Checking a proposed bound for the Ising model in a tilted field on a square

Each site has a spin ½ with Pauli matrices X, Y, Z, and a string is a product of these. A bound on the lowest eigenvalue E₀ is claimed by adding the numbered lines. Is the proof sound, and is the claim true?
  (a) H = Z₁Z₂ + Z₁Z₄ + Z₂Z₃ + Z₃Z₄ − 3X₁ − 3X₂ − 3X₃ − 3X₄ − 2Z₁ − 2Z₂ − 2Z₃ − 2Z₄
    (1) Z₂Z₃ − 2Z₂ − 2Z₃ ≥ −3, as the strings commute, and their product keeps the three terms from all being negative
    (2) Z₁Z₄ − 2Z₁ − 2Z₄ ≥ −3, as one term is frustrated
    (3) −3X₁ ≥ −3
    (4) −3X₂ + Z₁Z₂ ≥ −√10, as these anticommute
    (5) −3X₃ ≥ −3
    (6) −3X₄ + Z₃Z₄ ≥ −√10, as these anticommute
    Claim: E₀ ≥ −12 − 2√10
  (b) H = −2Z₁Z₂ − 2Z₁Z₄ − 2Z₂Z₃ − 2Z₃Z₄ − 5X₁ − 5X₂ − 5X₃ − 5X₄ − Z₁ − Z₂ − Z₃ − Z₄
    (1) −2Z₃Z₄ − Z₃ − Z₄ ≥ −2, as one term is frustrated
    (2) −5X₁ − Z₁ ≥ −√26, as these anticommute
    (3) −5X₂ − 2Z₁Z₂ ≥ −√29, as these anticommute
    (4) −Z₂ ≥ −1
    (5) −5X₃ − 2Z₂Z₃ ≥ −√29, as these anticommute
    (6) −5X₄ − 2Z₁Z₄ ≥ −√29, as these anticommute
    Claim: E₀ ≥ −3 − √26 − 3√29
  (c) H = −3Z₁Z₂ − 3Z₁Z₄ − 3Z₂Z₃ − 3Z₃Z₄ − 5X₁ − 5X₂ − 5X₃ − 5X₄ − Z₁ − Z₂ − Z₃ − Z₄
    (1) −5X₁ − 5X₂ − 3Z₁Z₂ ≥ −√59, as these anticommute
    (2) −Z₁ ≥ −1
    (3) −3Z₂Z₃ ≥ −3
    (4) −Z₂ ≥ −1
    (5) −5X₃ − 3Z₃Z₄ ≥ −√34, as these anticommute
    (6) −Z₃ ≥ −1
    (7) −5X₄ − 3Z₁Z₄ ≥ −√34, as these anticommute
    (8) −Z₄ ≥ −1
    Claim: E₀ ≥ −7 − 2√34 − √59

Proved bounds are rounded outwards (lower ones down, upper ones up). Percentages come from the rounded numbers as printed.

(a) Line by line:
(1) (Z₂Z₃)(−Z₂) = −Z₃, so when the first two terms are negative the third is positive. The cheapest term to give up leaves −3.
(2) (Z₁Z₄)(−Z₁) = −Z₄, so when the first two terms are negative the third is positive. The cheapest term to give up leaves −3.
(3) (−3X₁)² = 9, so the minimum is −3.
(4) (−3X₂ + Z₁Z₂)² = 10, so the minimum is −√10.
(5) (−3X₃)² = 9, so the minimum is −3.
(6) (−3X₄ + Z₃Z₄)² = 10, so the minimum is −√10.
The left sides add up to H. So the proof is sound, and E₀ ≥ −12 − 2√10 ≥ −18.3246.

For an upper bound, take these blocks side by side (unnormalized, with Z = 1 on ↑):
  3|↑↑⟩ + 2|↑↓⟩ + 2|↓↑⟩ + |↓↓⟩ on sites 1 and 2, with ⟨X₁⟩ = ⟨X₂⟩ = 8/9, ⟨Z₁⟩ = ⟨Z₂⟩ = 4/9, ⟨Z₁Z₂⟩ = 1/9
  5|↑↑⟩ + 4|↑↓⟩ + 4|↓↑⟩ + 2|↓↓⟩ on sites 3 and 4, with ⟨X₃⟩ = ⟨X₄⟩ = 56/61, ⟨Z₃⟩ = ⟨Z₄⟩ = 21/61, ⟨Z₃Z₄⟩ = −3/61
A term's mean is the product of its parts' means in the blocks. This gives ⟨H⟩ = 1/9 + (4/9)·(21/61) + (4/9)·(21/61) − 3/61 − 3·(8/9) − 3·(8/9) − 3·(56/61) − 3·(56/61) − 2·(4/9) − 2·(4/9) − 2·(21/61) − 2·(21/61) = −2494/183 ≤ −13.6284.

Hence −18.3246 ≤ E₀ ≤ −13.6284, a gap of 34% of the trial energy's depth below the spectrum's mean (at 0). Numerically (uncertified) E₀ ≈ −13.7872, so the lower bound has 97% of the slack.

(b) Line by line:
(1) (−Z₃Z₄)(−Z₃) = Z₄, so when the first two terms are negative the third is negative too. The least value is −4, not −2.
(2) (−5X₁ − Z₁)² = 26, so the minimum is −√26.
(3) (−5X₂ − 2Z₁Z₂)² = 29, so the minimum is −√29.
(4) (−Z₂)² = 1, so the minimum is −1.
(5) (−5X₃ − 2Z₂Z₃)² = 29, so the minimum is −√29.
(6) (−5X₄ − 2Z₁Z₄)² = 29, so the minimum is −√29.
The left sides add up to H. With line (1) corrected, the argument proves only E₀ ≥ −4 − √26 − √29 − 1 − √29 − √29 = −5 − √26 − 3√29 ≥ −26.2546, against the claimed −3 − √26 − 3√29 ≈ −24.2545.

For an upper bound, take these blocks side by side:
  6|↑↑⟩ + 3|↑↓⟩ + 3|↓↑⟩ + 2|↓↓⟩ on sites 1 and 2, with ⟨X₁⟩ = ⟨X₂⟩ = 24/29, ⟨Z₁⟩ = ⟨Z₂⟩ = 16/29, ⟨Z₁Z₂⟩ = 11/29
  6|↑↑⟩ + 3|↑↓⟩ + 3|↓↑⟩ + 2|↓↓⟩ on sites 3 and 4, with ⟨X₃⟩ = ⟨X₄⟩ = 24/29, ⟨Z₃⟩ = ⟨Z₄⟩ = 16/29, ⟨Z₃Z₄⟩ = 11/29
This gives ⟨H⟩ = −2·(11/29) − 2·(16/29)·(16/29) − 2·(16/29)·(16/29) − 2·(11/29) − 5·(24/29) − 5·(24/29) − 5·(24/29) − 5·(24/29) − 16/29 − 16/29 − 16/29 − 16/29 ≤ −21.4934. That does not contradict the claim.

On any set of mutually anticommuting strings P, Σ⟨P⟩² ≤ 1, because the operator Σ⟨P⟩P has the mean Σ⟨P⟩² and squares to that same number. These inequalities can be added with weights. The weighted sets
  1 × {X₁, Z₁}
  1 × {X₂, Z₂}
  2 × {Z₁Z₂, X₁}
  1 × {X₃, Z₃}
  2 × {Z₂Z₃, X₂}
  1 × {X₄, Z₄}
  2 × {Z₁Z₄, X₄}
  2 × {Z₃Z₄, X₃}
add up to 2⟨Z₁Z₂⟩² + 2⟨Z₁Z₄⟩² + 2⟨Z₂Z₃⟩² + 2⟨Z₃Z₄⟩² + 3⟨X₁⟩² + 3⟨X₂⟩² + 3⟨X₃⟩² + 3⟨X₄⟩² + ⟨Z₁⟩² + ⟨Z₂⟩² + ⟨Z₃⟩² + ⟨Z₄⟩² ≤ 12. By Cauchy–Schwarz, with each squared coupling divided by its coefficient in that sum,
  ⟨H⟩² ≤ 12·(4/2 + 4/2 + 4/2 + 4/2 + 25/3 + 25/3 + 25/3 + 25/3 + 1 + 1 + 1 + 1) = 544,
so E₀ ≥ −4√34 ≥ −23.3239. The claim is true, though its proof was not sound.

Hence −23.3239 ≤ E₀ ≤ −21.4934, a gap of 8.5% of the trial energy's depth below the spectrum's mean (at 0). Numerically E₀ ≈ −21.7877, so the lower bound has 84% of the slack.

(c) Line by line:
(1) X₁ and X₂ commute, and leave the cross term 2(−5X₁)(−5X₂) = 50X₁X₂. The square is 59 + 50X₁X₂, so the minimum is −√109, not −√59.
(2) (−Z₁)² = 1, so the minimum is −1.
(3) (−3Z₂Z₃)² = 9, so the minimum is −3.
(4) (−Z₂)² = 1, so the minimum is −1.
(5) (−5X₃ − 3Z₃Z₄)² = 34, so the minimum is −√34.
(6) (−Z₃)² = 1, so the minimum is −1.
(7) (−5X₄ − 3Z₁Z₄)² = 34, so the minimum is −√34.
(8) (−Z₄)² = 1, so the minimum is −1.
The left sides add up to H. With line (1) corrected, the argument proves only E₀ ≥ −√109 − 1 − 3 − 1 − √34 − 1 − √34 − 1 = −7 − 2√34 − √109 ≥ −29.1023, against the claimed −7 − 2√34 − √59 ≈ −26.3430.

For an upper bound, take these blocks side by side:
  5|↑↑⟩ + 2|↑↓⟩ + 2|↓↑⟩ + |↓↓⟩ on sites 1 and 2, with ⟨X₁⟩ = ⟨Z₁⟩ = ⟨X₂⟩ = ⟨Z₂⟩ = 12/17, ⟨Z₁Z₂⟩ = 9/17
  5|↑↑⟩ + 2|↑↓⟩ + 2|↓↑⟩ + |↓↓⟩ on sites 3 and 4, with ⟨X₃⟩ = ⟨Z₃⟩ = ⟨X₄⟩ = ⟨Z₄⟩ = 12/17, ⟨Z₃Z₄⟩ = 9/17
This gives ⟨H⟩ = −3·(9/17) − 3·(12/17)·(12/17) − 3·(12/17)·(12/17) − 3·(9/17) − 5·(12/17) − 5·(12/17) − 5·(12/17) − 5·(12/17) − 12/17 − 12/17 − 12/17 − 12/17 = −6678/289 ≤ −23.1072. That does not contradict the claim.

The weighted sets
  1 × {X₁, Z₁}
  1 × {X₂, Z₂}
  3 × {Z₁Z₂, X₁}
  1 × {X₃, Z₃}
  3 × {Z₂Z₃, X₂}
  1 × {X₄, Z₄}
  3 × {Z₁Z₄, X₄}
  3 × {Z₃Z₄, X₃}
add up to 3⟨Z₁Z₂⟩² + 3⟨Z₁Z₄⟩² + 3⟨Z₂Z₃⟩² + 3⟨Z₃Z₄⟩² + 4⟨X₁⟩² + 4⟨X₂⟩² + 4⟨X₃⟩² + 4⟨X₄⟩² + ⟨Z₁⟩² + ⟨Z₂⟩² + ⟨Z₃⟩² + ⟨Z₄⟩² ≤ 16. By Cauchy–Schwarz,
  ⟨H⟩² ≤ 16·(9/3 + 9/3 + 9/3 + 9/3 + 25/4 + 25/4 + 25/4 + 25/4 + 1 + 1 + 1 + 1) = 656,
so E₀ ≥ −4√41 ≥ −25.6125. The claim is true, though its proof was not sound.

Hence −25.6125 ≤ E₀ ≤ −23.1072, a gap of 11% of the trial energy's depth below the spectrum's mean (at 0). Numerically E₀ ≈ −23.4695, so the lower bound has 86% of the slack.